Building a superpotential for a spiked oscillator in two dimensions, one function at a time

In the continuum in two dimensions, H = −∇² + V(r) (ħ = 1, mass ½), with V(r) = r² + 1/√r. Bound the lowest level E with m = 0 and with |m| = 2 by factorizing H. Errors are relative to the kinetic energy.

Bounds are rounded outwards (lower ones down, upper ones up). Errors come from the printed numbers, unless stated otherwise.

For m = 0 and any φ(r), let A = d/dr − 1/(2r) + φ. On reduced radial functions H = A†A + L, where L = V + φ′ + φ/r − φ², so E ≥ inf L (Barta), as A†A ≥ 0. If the solution of Au = 0 has a finite norm and energy, it gives the upper bound ⟨L⟩. Maximizing inf L is a convex problem. Of 34 candidate terms, each step adds the one that does best and can be rounded and proved in interval arithmetic, with near ties going to the shorter formula. A few of the others, picked by rank, are compared with it, using unrounded and uncertified optima. The tables give each step's bounds, L at a few radii, and the time to round and prove the lower bound. Errors are measured from the middle of the node count's interval.

1. Alone, r leaves an error of 24%. Using r/√(4 + r²) instead would make it 1.9 times as large, and using r/(4 + r²) instead would make it 2.7 times as large. With φ = 0.9r, L = 1/√r + 1.8 + 0.19r² ≥ 2.983, tightest at r ≈ 1.1. Here u = √r exp(−0.45r²).
2. Adding r e^(−2r) removes 81% of the error. That gain would be 98% as large with r/(0.25 + r²), under 1% with a constant and under 1% with 1/r. With φ = 0.93r − 0.7r e^(−2r), L = 1/√r + 1.86 + 0.1351r² − 1.4e^(−2r) + 1.4r e^(−2r) + 1.302r²e^(−2r) − 0.49r²e^(−4r) ≥ 3.153, tightest at r ≈ 0.51 and 1.3. Here u = √r exp(−0.465r² − 0.175e^(−2r) − 0.35r e^(−2r)).
3. Adding r/√(0.04 + r²) removes 49% of the error. That gain would be 99% as large with r/(0.04 + r²), 1.3% with a constant and under 1% with 1/√r. With φ = r − 0.3r e^(−2r) − 0.13r/√(0.04 + r²), L = 1/√r + 2 − 0.26/√(0.04 + r²) + 0.26r²/√(0.04 + r²) − 0.0169r²/(0.04 + r²) + 0.13r²/(0.04 + r²)^(3/2) − 0.6e^(−2r) + 0.6r e^(−2r) + 0.6r²e^(−2r) − 0.078r²e^(−2r)/√(0.04 + r²) − 0.09r²e^(−4r) ≥ 3.173, tightest at r ≈ 1.3.

A validated node count gives 3.193640 < E < 3.193641, with a kinetic energy near 0.870.
step | lower | error | upper | error | L(0.08) | L(0.46) | L(0.91) | L(1.5) | L(2) | time
1 | 2.983 | 24% | 3.205 | 1.3% | 5.337 | 3.315 | 3.006 | 3.044 | 3.267 | 7 ms
2 | 3.153 | 4.7% | 3.19449 | 0.098% | 4.304 | 3.155 | 3.164 | 3.158 | 3.228 | 30 ms
3 | 3.173 | 2.4% | 3.19398 | 0.039% | 3.948 | 3.175 | 3.176 | 3.175 | 3.194 | 70 ms

Refitting without one term multiplies the final unrounded error by 16 (r), 3.0 (r e^(−2r)) and 2.0 (r/√(0.04 + r²)). At step 2 the dual optimum (uncertified), the lowest-energy distribution that these terms can't rule out, puts probabilities 0.4896 and 0.5104 at r ≈ 0.4869 and 1.425. Its ⟨r⟩ ≈ 0.966 and ⟨V⟩ ≈ 2.28 compare with the true 0.963 and 2.32.

For |m| = 2, L = V + φ′ + 5φ/r − φ².

1. Alone, r leaves an error of 1.5%. Using r/√(25 + r²) instead would make it 3.4 times as large, and using r/(25 + r²) instead would make it 5.8 times as large. With φ = 0.97r, L = 1/√r + 5.82 + 0.0591r² ≥ 6.756, tightest at r ≈ 1.8. Here u = r^(5/2) exp(−0.485r²).
2. Adding r/(1 + r²) removes 95% of the error. That gain would be 97% as large with r e^(−r). With φ = 0.994r − 0.1152r/(1 + r²), L = 1/√r + 5.964 + 0.011964r² − 0.6912/(1 + r²) + 0.2290176r²/(1 + r²) + 0.21712896r²/(1 + r²)² ≥ 6.7983, tightest at r ≈ 1.1 and 2.2. Here u = r^(5/2) (1 + r²)^(0.0576) exp(−0.497r²).
3. Adding r e^(−4r²) removes 48% of the error. That gain would be 42% as large with r/√(0.25 + r²). With φ = 0.9943r − 0.1176r/(1 + r²) − 0.077r e^(−4r²), L = 1/√r + 5.9658 + 0.01136751r² − 0.7056/(1 + r²) + 0.23385936r²/(1 + r²) + 0.22137024r²/(1 + r²)² − 0.462e^(−4r²) + 0.7691222r²e^(−4r²) − 0.0181104r²e^(−4r²)/(1 + r²) − 0.005929r²e^(−8r²) ≥ 6.7993, tightest at r ≈ 1.3 and 2.3.

A validated node count gives 6.80039090 < E < 6.80039091, with a kinetic energy near 2.90.
step | lower | error | upper | error | L(0.6) | L(1.2) | L(1.7) | L(2.2) | L(3) | time
1 | 6.756 | 1.5% | 6.80087 | 0.017% | 7.132 | 6.818 | 6.758 | 6.780 | 6.929 | 6 ms
2 | 6.7983 | 0.072% | 6.8003962 | 0.00018% | 6.8539 | 6.7985 | 6.7995 | 6.7984 | 6.8056 | 40 ms
3 | 6.7993 | 0.038% | 6.80039125 | 0.000012% | 6.8019 | 6.7994 | 6.8003 | 6.7994 | 6.8053 | 0.1 s

At step 2 the dual optimum (uncertified), the lowest-energy distribution that these terms can't rule out, puts probabilities 0.45 and 0.55 at r ≈ 1.16 and 2.13. Its ⟨r⟩ ≈ 1.69 and ⟨V⟩ ≈ 3.90 compare with the true 1.69 and 3.90.

These factorizations alone put the excitation energy between 3.605 and 3.628.